Moment hierarchy for the spin-1 Heisenberg model on the bilayer triangular lattice, J = (1, 1)

Spins 1 sit on the infinite bilayer triangular lattice. Its 2D cell has two sites (A1, A2), and A1(1,0) is A1 shifted by (1,0) cells. Each cell's seven bonds form two symmetry classes:
class 1, J₁ = 1: A1–A1(1,0), A1–A1(0,1), A1–A1(1,−1), A2–A2(1,0), A2–A2(0,1), A2–A2(1,−1) (in a layer, making separate nets)
class 2, J₂ = 1: A1–A2 (rungs, making dimers)
H = Σ J Sᵢ·Sⱼ counts each bond once, with ħ = 1. Bound the ground-state energy per site, e.

Bounds and proved ranges are rounded outwards (lower ends down, upper ends up), and a tiny safety margin can shift even round values. Gaps and percentages come from the printed numbers.

Let c₁, c₂ be the means of ⟨S·S⟩ over each class. Then e = 3c₁ + 0.5 c₂. Squares give a first bound. Their four-spin terms cancel by S×S = iS, and an unbonded pair is given its extreme S·S.
Let S be A1's spin, and L₁ the sum over A1(1,0), A1(−1,0), A1(0,1), A1(0,−1), A1(1,−1), A1(−1,1) and L₂ the spin of A2. For U = −6S − L₁ − 1.1 L₂ + iS×(L₁ + L₂) and V = 6 + S·(L₁ + L₂),
  0 ≤ U†·U + V² = 108 + 33S·L₁ + 34S·L₂ + 3L₁² + 6.2 L₁·L₂ + 3.21 L₂².
On average S·L₁ = 6c₁, S·L₂ = c₂, L₁² ≤ 30 + 12c₁, L₁·L₂ ≤ 6 and L₂² = 2, so 234c₁ + 34c₂ ≥ −241.62.
Multiplying by 1/78 gives e ≥ −3.0977 + R, with the remainder R = 0.06411 c₂ (rounded away from zero). Since c₂ ≥ −2, R ≥ −0.12822. So e ≥ −3.2260.

Any state bounds e from above. These repeat a unit along the given cell vectors, perhaps with commuting or disjoint gates on top, so that interval arithmetic can evaluate them on the infinite lattice.
optimized unit | repeated by | e ≤
six unentangled spins | (1,1) (1,−2) | −2 + 10⁻⁶
six spins with 21 commuting gates exp(−iθSᶻSᶻ), one a bond, in local axes | (1,1) (1,−2) | −2.2584
two 9-site clusters | (3,0) (0,3) | −2.1304
two 10-site and one 4-site cluster joined by eight 3-site gates | (3,0) (2,−4) | −2.2071

The matrix ⟨P†Q⟩ over any list of operators is positive semidefinite in every state. A ground state averaged over symmetries keeps its energy, so entries can be equated under translations and 24 point operations, and many vanish or coincide by spin symmetries and time reversal. Optimizing over the remaining entries, or moments, is a semidefinite program, whose dual certificate is verified in interval arithmetic. The list is centred on A1, with 1 included, and reach is the sum of an operator's sites' distances from the centre, in bonds. For example, with A1, A1(1,0), A2 as sites 0 to 2, the matrix's real part, summed over components, includes
P \ Q | S₀ | S₁ | S₂ | iS₀×S₁ | iS₀×S₂
S₀ | 2 | c₁ | c₂ | −c₁ | −c₂
S₁ | c₁ | 2 | ⟨S₁·S₂⟩ | c₁ | 0
S₂ | c₂ | ⟨S₁·S₂⟩ | 2 | 0 | c₂
iS₀×S₁ | −c₁ | c₁ | 0 | 4 − c₁ − ⟨(S₀·S₁)²⟩ | 2⟨S₁·S₂⟩ − Re⟨(S₀·S₁)(S₀·S₂)⟩
iS₀×S₂ | −c₂ | 0 | c₂ | 2⟨S₁·S₂⟩ − Re⟨(S₀·S₁)(S₀·S₂)⟩ | 4 − c₂ − ⟨(S₀·S₂)²⟩

rung | operators added (how many) | moments | e ≥ | relative gap to −2.2584 | uncertified c₁, c₂ | seconds
1 | Sᵢ to reach 1 (8) | 5 | −4.0001 | 77% | −1.00, −2.00 | <0.1
2 | Sᵢ to reach 3 (56) | 27 | −4.0001 | 77% | −1.00, −2.00 | <0.1
3 | Sᵢ·Sⱼ on bonds to reach 6 (151) | 162 | −4.0001 | 77% | −1.00, −2.00 | 0.1
4 | Sᵢ×Sⱼ on bonds to reach 5 (121) | 364 | −2.5208 | 12% | −0.63, −1.26 | 0.6
5 | rank-2 SᵢSⱼ on bonds to reach 6 (151) | 413 | −2.5208 | 12% | −0.63, −1.26 | 0.9
6 | products of spins two steps apart to reach 2 (99) | 957 | −2.4499 | 8.5% | −0.61, −1.25 | 2
7 | three-spin products to reach 2 (84) | 1089 | −2.4350 | 7.8% | −0.60, −1.26 | 2
8 | Sᵢ·Sⱼ on bonds to reach 9 (403); Sᵢ×Sⱼ on bonds to reach 7 (241); rank-2 SᵢSⱼ on bonds to reach 10 (457); three-spin products to reach 3 (228) | 3414 | −2.4097 | 6.7% | −0.60, −1.25 | 46
Rank 2 is the symmetric traceless part of the tensor product, and pairs two steps apart get all three products. Three-spin products live on connected triples, as Sᵢ(Sⱼ·Sₖ) and Sᵢ·(Sⱼ×Sₖ).

Starting from rung 7's −2.4350, each group of operators is either dropped or extended by one shell, and the extensions' gains were used to choose rung 8:
operators | e ≥ if dropped | next reach (how many) | moments | e ≥ if extended
Sᵢ | −2.5322 | 4 (98) | 1300 | −2.4307
Sᵢ·Sⱼ on bonds | −2.4677 | 7 (241) | 1252 | −2.4341
Sᵢ×Sⱼ on bonds | −2.5369 | 6 (151) | 1089 | −2.4335
rank-2 SᵢSⱼ on bonds | −2.4350 | 7 (241) | 1575 | −2.4350
products of spins two steps apart | −2.4669 | 3 (207) | 1384 | −2.4294
three-spin products | −2.4499 | 3 (228) | 1817 | −2.4201
Dropping Sᵢ×Sⱼ on bonds costs most, 0.1019 or 58% of that rung's gap. Of the extensions that were run, that of three-spin products gains most, 0.0149 or 8.4% of that rung's gap.

Rung 8 raises the −3.2260 worked out above to −2.4097, with a separate certificate that isn't printed. So −2.4097 ≤ e ≤ −2.2584, which is 0.2584 to 0.4097 below the unentangled state's −2. Minimizing and maximizing a mean under rung 7 and e ≤ −2.2584 bounds it too.
symmetry-averaged mean | rung 8, uncertified | best trial state | proved range
c₁ | −0.596 | −0.562 | −0.642 to −0.477
c₂ | −1.246 | −1.146 | −1.650 to −0.666
S·S on A1–A2(1,0) (2 steps) | 0.473 | not run | 0.268 to 0.534
S·S on A1–A1(1,1) (2 steps) | 0.819 | not run | 0.192 to 0.996
S·S on A1–A2(1,1) (3 steps) | −0.827 | not run | −1.124 to −0.122
S·S on A1–A2(2,0) (3 steps) | 0.356 | not run | −0.420 to 0.707
S·S on A1–A2(2,1) (4 steps) | 0.416 | not run | not run

At other values of J₂, rung 7 and a state with commuting gates, its repeating unit and angles chosen afresh for each row, give these bounds, beside the rung's uncertified means:
J₂ | e ≥ | e ≤ | relative gap | c₁ | c₂ | S·S on A1–A2(1,0)
0.25 | −2.0212 | −1.8661 | 8.3% | −0.64 | −0.90 | 0.42
0.5 | −2.1441 | −1.9879 | 7.9% | −0.63 | −1.06 | 0.46
0.75 | −2.2834 | −2.1190 | 7.8% | −0.62 | −1.17 | 0.47
1.25 | −2.5966 | −2.4052 | 8.0% | −0.59 | −1.33 | 0.48
1.5 | −2.7664 | −2.5585 | 8.1% | −0.57 | −1.39 | 0.48
2 | −3.1265 | −2.8816 | 8.5% | −0.55 | −1.49 | 0.47